Five neutrons in the 0g9/2 shell with a Gaussian force: bounds on the lowest I = 7/2 level

Five neutrons occupy one j = 9/2 orbit, a finite basis of 10 states, as in the simplest model of ⁷³Ni on a ⁶⁸Ni core. In MeV,
H = −2 n₀ − 0.41 n₂ − 0.22 n₄ − 0.13 n₆ − 0.07 n₈,
where n_J counts the pairs of angular momentum J = 0, 2, …, 8. The pair energies come, scaled and rounded, from an attraction ∝ exp(−r²/μ²) in even partial waves, and a repulsion half as strong in odd ones, with μ = 0.5 in units of the oscillator length. Bound E, the lowest of the two levels with total spin I = 7/2.

Bounds are rounded outwards (lower ones down, upper ones up), and the certificate's collected terms down. Gaps and percentages come from the printed numbers.

⟨H⟩ depends only on the mean n_J ≥ 0, so minimizing it under any conditions that every state obeys bounds E from below. There are 5·4/2 = 10 pairs, so E ≥ 10·(−2) = −20. Written as a sum over pairs, I² fixes X = 6 n₂ + 20 n₄ + 42 n₆ + 72 n₈ at I(I + 1) + 5·3·j(j + 1) = 63/4 + 1485/4 = 387. These sum rules give −9.627, at n₀ = 37/8 and n₈ = 43/8.

The square of the rank-k multipole operator (k = 2, …, 9) can't be negative. Recoupled into pairs, it is G_k = 5 + 2 Σ R_k(J) n_J ≥ 0, with R_k(J) = −10{9/2 9/2 J; 9/2 9/2 k} (a 6j symbol). With v particles unpaired (the seniority), the quasi-spin Casimir gives n₀ = (5 − v)(7 − v)/20. The levels divide into 1 with v = 3 and 1 with v = 5, so n₀ ≤ 2/5.

Of these 9 inequalities the minimum violates five. Each step imposes the violated one that raises the bound most. Only the closest runners-up are named, and bounds come from the unrounded minima.
1. Imposing n₀ ≤ 2/5 gives E ≥ −3.040, at n₀ = 2/5, n₂ ≈ 4.61 and n₈ ≈ 4.99. In its place, G₃ (which was −9.5) would give −5.644, G₅ (which was −6.8) would give −5.655 and G₉ (which was −4.3) would give −5.733.
2. G₃ = 5 − (858 n₀ + 299 n₂ − 347 n₄ − 160 n₆ + 420 n₈)/429 is −3.90 there. Imposing G₃ ≥ 0 gives E ≥ −2.746, at n₀ = 2/5, n₂ ≈ 2.647, n₄ ≈ 2.490 and n₈ ≈ 4.463. In its place, G₉ (which was −0.83) would give −2.879.
3. G₄ = 5 + (2574 n₀ + 39 n₂ − 1051 n₄ + 984 n₆ − 1116 n₈)/1287 is −0.023 there. Imposing G₄ ≥ 0 gives E ≥ −2.746, at n₀ = 2/5, n₂ = 204/77, n₄ ≈ 2.48, n₆ ≈ 0.0132 and n₈ ≈ 4.46.
Now all 9 hold. For a certificate, subtract the conditions with rounded multipliers, collect terms, and give all 10 pairs the lowest coefficient:
H ≥ H − 1.461 (2/5 − n₀) − 0.07587 G₃ − 0.001386 G₄ − 0.005495 (X − 387)
≥ 1.15588 − 0.39004 n₀ − 0.39014 n₂ − 0.39014 n₄ − 0.39015 n₆ − 0.39016 n₈
≥ 1.15588 − 10·0.39016 ≥ −2.746.
Leaving out one group at a time, the linear program falls to −4.584 without seniority, to −3.040 without the odd-rank G_k and by just 3×10⁻⁵ (before rounding) without the even-rank G_k.

Trial states in this sector bound E from above. The best I = 7/2 vector in 16 determinants (10 ms), with n_J ≈ 0.40, 2.35, 1.66, 2.10, 3.50, gives E ≤ −2.645. (The state of seniority 3 does as well, to three decimals.) (A state of greatest G₂ does as well, to three decimals.) The best vector's excess of 0.101 MeV over −2.746 comes from the certificate's terms (multiplier times value in the unrounded state), led by 0.07587·1.27 for G₃ (95%) and 0.001386·3.09 for G₄ (4%). The other 1% is rounding and smaller terms.

For O of the form a†a†a† (T1) or a†a†a (T2), the three-body terms of O†O + OO† ≥ 0 cancel, which leaves 22 matrix conditions on the n_J, of size ≤ 5. Step 3 violates eleven, above all T2 at rank 3/2. That one implies 113 n₀ + 19 n₂ + 14 n₄ + 233 n₆ − 123 n₈ ≥ 0, where step 3 has −415, and this cut alone gives −2.742. With all 22, a minimum (uncertified) has n_J ≈ 0.40, 2.43, 1.67, 1.90, 3.60.
conditions | E ≥ | gap | time
sum rules | −9.627 | 362% | <1 ms
linear program | −2.746 | 5.2% | <1 ms
+ T1 | −2.673 | 1.5% | 10 ms
+ T2 | −2.663 | 0.93% | 30 ms
Gaps to the upper bound are shares of the 1.93 MeV spread of the pair energies. So −2.663 ≤ E ≤ −2.645 MeV, with the lower bound from the T2 row, whose own certificate isn't printed.

Adding ⟨H⟩ ≤ −2.64 and extremizing each n_J encloses its mean in the true lowest state.
J | linear program | + T1, T2
0 | 0.32 to 0.40 | 0.38 to 0.40
2 | 2.00 to 3.20 | 2.26 to 2.46
4 | 0.27 to 3.11 | 1.42 to 1.92
6 | 0.01 to 3.67 | 1.83 to 2.44
8 | 2.89 to 4.46 | 3.35 to 3.60
An average state has n₂ = 10/9, so the lowest one has at least 2.0 times as many J = 2 pairs.